Casimir bounds for spins 1/2 and 1 on a triangulated polyhedron with 10 vertices

Sites 1, 2, 4, 5, 7, 8, 10 have spin s = 1/2; sites 3, 6, 9 have spin s = 1. H = Σ J Sᵢ·Sⱼ over 24 bonds:
J = 4 on 2–3, 2–9, 3–4, 3–5, 5–6, 6–7, 6–8, 8–9, 9–10
J = 1 on 1–2, 1–5, 1–8, 2–4, 2–5, 2–8, 2–10, 4–5, 4–7, 4–10, 5–7, 5–8, 7–8, 7–10, 8–10
Bound E₀, the lowest of its 3456 energies, by splitting H into solvable pieces.

Bounds are rounded outwards (lower ones down, upper ones up). Gaps, the slack and its shares come from the printed numbers.

If H is a sum of pieces, E₀ is at least the sum of their lowest eigenvalues. S(A) sums the spins on the sites A, so S(A)² = Σ s(s+1) + 2Σ Sᵢ·Sⱼ. Two such spins of sizes a and b, coupled to c (written a ⊗ b → c), have S(A)·S(B) = [c(c+1) − a(a+1) − b(b+1)]/2. Images are under the 6 symmetries generated by (3 9)(4 10)(5 8) and (2 5)(6 9)(7 10).

Minimizing each bond, E₀ ≥ −15×(1/2)×(1/2 + 1) − 9×4×(1/2)×(1 + 1) = −47.25. That would need S₂·S(1,3,4,5,8,9,10) = −5×0.75 − 2×1 = −5.75, below its minimum −2.75.

A star is a site with some of its neighbours. A linear program shares the couplings among stars:
  0.5 S₂·S(1,3,4,5,9) ≥ −0.5×(1/2)×(7/2 + 1) = −1.125 [6 images]
  3 S₃·S(2,4,5) ≥ −3×1×(3/2 + 1) = −7.5; likewise S₆·S(5,7,8) and S₉·S(2,8,10)
  0.5 S₄·S(2,3,10) ≥ −0.5×(1/2)×(2 + 1) = −0.75; likewise S₄·S(3,5,7), S₇·S(4,5,6), S₇·S(6,8,10), S₁₀·S(2,4,9) and S₁₀·S(7,8,9)
Pairs in several pieces get their full J: 2×0.5 = 1 on 1–2, 2–4, 2–5, 4–7; 3 + 2×0.5 = 4 on 2–3, 3–4 (and pairs equivalent by symmetry). So E₀ ≥ −6×1.125 − 3×7.5 − 6×0.75 = −33.75. No weights do better: ⟨Sᵢ·Sⱼ⟩ = −0.25 on 1–2, 1–5, 1–8, 2–4, 2–5, 2–8, 2–10, 4–5, 4–7, 4–10, 5–7, 5–8, 7–8, 7–10, 8–10; −0.75 on 2–3, 2–9, 3–5, 5–6, 6–8, 8–9; −1 on 3–4, 6–7, 9–10 obeys all such inequalities at this energy. But it makes S(2,3,4,5)² = 4.25 + 2×(−2×0.75 − 3×0.25 − 1) = −2.25, below its minimum 0.75.

Adding triangles and tetrahedra:
  S₂·S(1,3,9) ≥ −(1/2)×(5/2 + 1) = −1.75; likewise S₅·S(1,3,6) and S₈·S(1,6,9)
  0.5 S(2,3,4,5)² ≥ 0.5×(1/2)×(3/2) = 0.375; likewise S(2,8,9,10)² and S(5,6,7,8)²
  2 S₃·S(2,4,5) ≥ −2×1×(3/2 + 1) = −5; likewise S₆·S(5,7,8) and S₉·S(2,8,10)
  0.5 S₄·S(3,7) ≥ −0.5×(1/2)×(3/2 + 1) = −0.625; likewise S₄·S(3,10), S₇·S(4,6), S₇·S(6,10), S₁₀·S(4,9) and S₁₀·S(7,9)
Pairs in several pieces get their full J: 2 + 2×1 = 4 on 2–3; 2 + 1 + 2×0.5 = 4 on 3–4; 2×0.5 = 1 on 4–7 (and pairs equivalent by symmetry). Subtract the squares' s(s+1) terms, 4.5×0.75 + 1.5×2 = 6.375. So E₀ ≥ −3×1.75 + 3×0.375 − 3×5 − 6×0.625 − 6.375 = −29.25. Bicliques such as S(2,5)·S(1,3,4,8) gain nothing.

S(A)², S(B)² and S(A)·S(B) commute, so mixed pieces are solvable too, bonded or not:
  S₂·S(1,3,9) ≥ −(1/2)×(5/2 + 1) = −1.75; likewise S₅·S(1,3,6) and S₈·S(1,6,9)
  1.5 S(2,3,4,5)² ≥ 1.5×(1/2)×(3/2) = 1.125; likewise S(2,8,9,10)² and S(5,6,7,8)²
  −2 S₂·S(4,10) + 0.5 S(4,10)² is least at 1/2 ⊗ 1 → 3/2: −2×0.5 + 0.5×2 = 0 [3 images]
  −2 S₂·S₅ ≥ −2×(1/2)×(1/2) = −0.5; likewise S₂·S₈ and S₅·S₈
  S₃·S₄ ≥ −(1/2)×(1 + 1) = −1; likewise S₆·S₇ and S₉·S₁₀
Pairs in several pieces get their full J: 3 + 1 = 4 on 2–3, 3–4; 3 − 2 = 1 on 2–4, 2–5 (and pairs equivalent by symmetry). Subtract the squares' s(s+1) terms, 16.5×0.75 + 4.5×2 = 21.375. So E₀ ≥ −3×1.75 + 3×1.125 − 3×0.5 − 3×1 − 21.375 = −27.75.

Any state's mean energy bounds E₀ from above. A collinear state with 2, 4, 5, 7, 8, 10 down frustrates 2–4, 2–5, 2–8, 2–10, 4–5, 4–7, 4–10, 5–7, 5–8, 7–8, 7–10, 8–10 and gives −9×2 − 3×0.25 + 12×0.25 = −15.75. In a coupled state Sᵢ acts as gᵢS(A) (projection theorem), with g = 1 at first. Joining A to B adds the energy K times the product S(A)·S(B), where K = Σ J gᵢgⱼ over the bonds between them:
  Align S(2,5) to 1: g = 1/2, inner bonds 1×0.25 = 0.25.
  S₃ with S₄, 1 ⊗ 1/2 → 1/2: product (0.75 − 2 − 0.75)/2 = −1, K = 4, energy −4; g scales by (2 − 1)/0.75 = 4/3 and −1/3.
  S₉ with S₁₀, 1 ⊗ 1/2 → 1/2: product (0.75 − 2 − 0.75)/2 = −1, K = 4, energy −4; g scales by (2 − 1)/0.75 = 4/3 and −1/3.
  S₆ with S₇, 1 ⊗ 1/2 → 1/2: product (0.75 − 2 − 0.75)/2 = −1, K = 4, energy −4; g scales by (2 − 1)/0.75 = 4/3 and −1/3.
  S(6,7) with S(9,10), 1/2 ⊗ 1/2 → 1: product (2 − 0.75 − 0.75)/2 = 0.25, K = 1×(−1/3)×(−1/3) = 1/9, energy 1/36; g scales by 1/2 and 1/2.
  S(2,5) with S(3,4), 1 ⊗ 1/2 → 1/2: product (0.75 − 2 − 0.75)/2 = −1, K = 2×4×(1/2)×(4/3) + 2×1×(−1/3)×(1/2) = 5, energy −5; g scales by (2 − 1)/0.75 = 4/3 and −1/3.
  S(6,7,9,10) with S₈, 1 ⊗ 1/2 → 1/2: product (0.75 − 2 − 0.75)/2 = −1, K = 2×4×(2/3) + 2×1×(−1/6) = 5, energy −5; g scales by (2 − 1)/0.75 = 4/3 and −1/3.
  S(2,3,4,5) with S(6…10), 1/2 ⊗ 1/2 → 0: product (0 − 0.75 − 0.75)/2 = −0.75, K = 2×1×(−1/3)×(2/3) + 2×4×(2/3)×(8/9) + 2×1×(−2/9)×(2/3) + 2×1×(−2/9)×(1/9) = 320/81, energy −80/27.
So E₀ ≤ 0.25 − 3×4 + 1/36 − 2×5 − 80/27 = −1333/54, with S = 1/2 carried by S₁.

method | certified E₀ | relative gap to −26.081
24 bonds | ≥ −47.250 | 81%
+ 454 stars | ≥ −33.750 | 29%
+ 24 triangles and tetrahedra | ≥ −29.250 | 12%
+ 78 bicliques | ≥ −29.250 | 12%
15 pieces as above | ≥ −27.750 | 6.4%
SDP, ⟨O†O⟩ ≥ 0 for O linear in the spins (12 moments, <0.1 s) | ≥ −37.548 | 44%
SDP, O quadratic (154 moments, <0.1 s) | ≥ −26.305 | 0.86%
collinear | ≤ −15.750 | 40%
coupled | ≤ −24.685 | 5.4%
diagonalization (blocks ≤ 207, <0.1 s) | −26.082 to −26.081 | 0

Uncertified ⟨Sᵢ·Sⱼ⟩, averaged over images, in the ground state (coupled state in brackets): −0.190 (0.000) on 1–2, −0.661 (−0.593) on 2–3, 0.200 (0.148) on 2–4, 0.197 (0.194) on 2–5, −0.973 (−1.000) on 3–4, 0.078 (0.022) on 4–7. The last split's slack, −26.081 + 27.75 = 1.669, divides among its pieces by how far their means in that state (from unrounded correlations) exceed their minima:
piece | mean | minimum | share with images
S₂·S(1,3,9) | −1.511 | −1.75 | 43%
1.5 S(2,3,4,5)² | 1.28 | 1.125 | 28%
−2 S₂·S₅ | −0.393 | −0.5 | 19%
−2 S₂·S(4,10) + 0.5 S(4,10)² | 0.028 | 0 | 5%
S₃·S₄ | −0.973 | −1 | 5%

Diagonalization finds S = 1/2 for the ground state. It puts other total spins, led by 3/2, above −23.493, so at least 2.588 higher.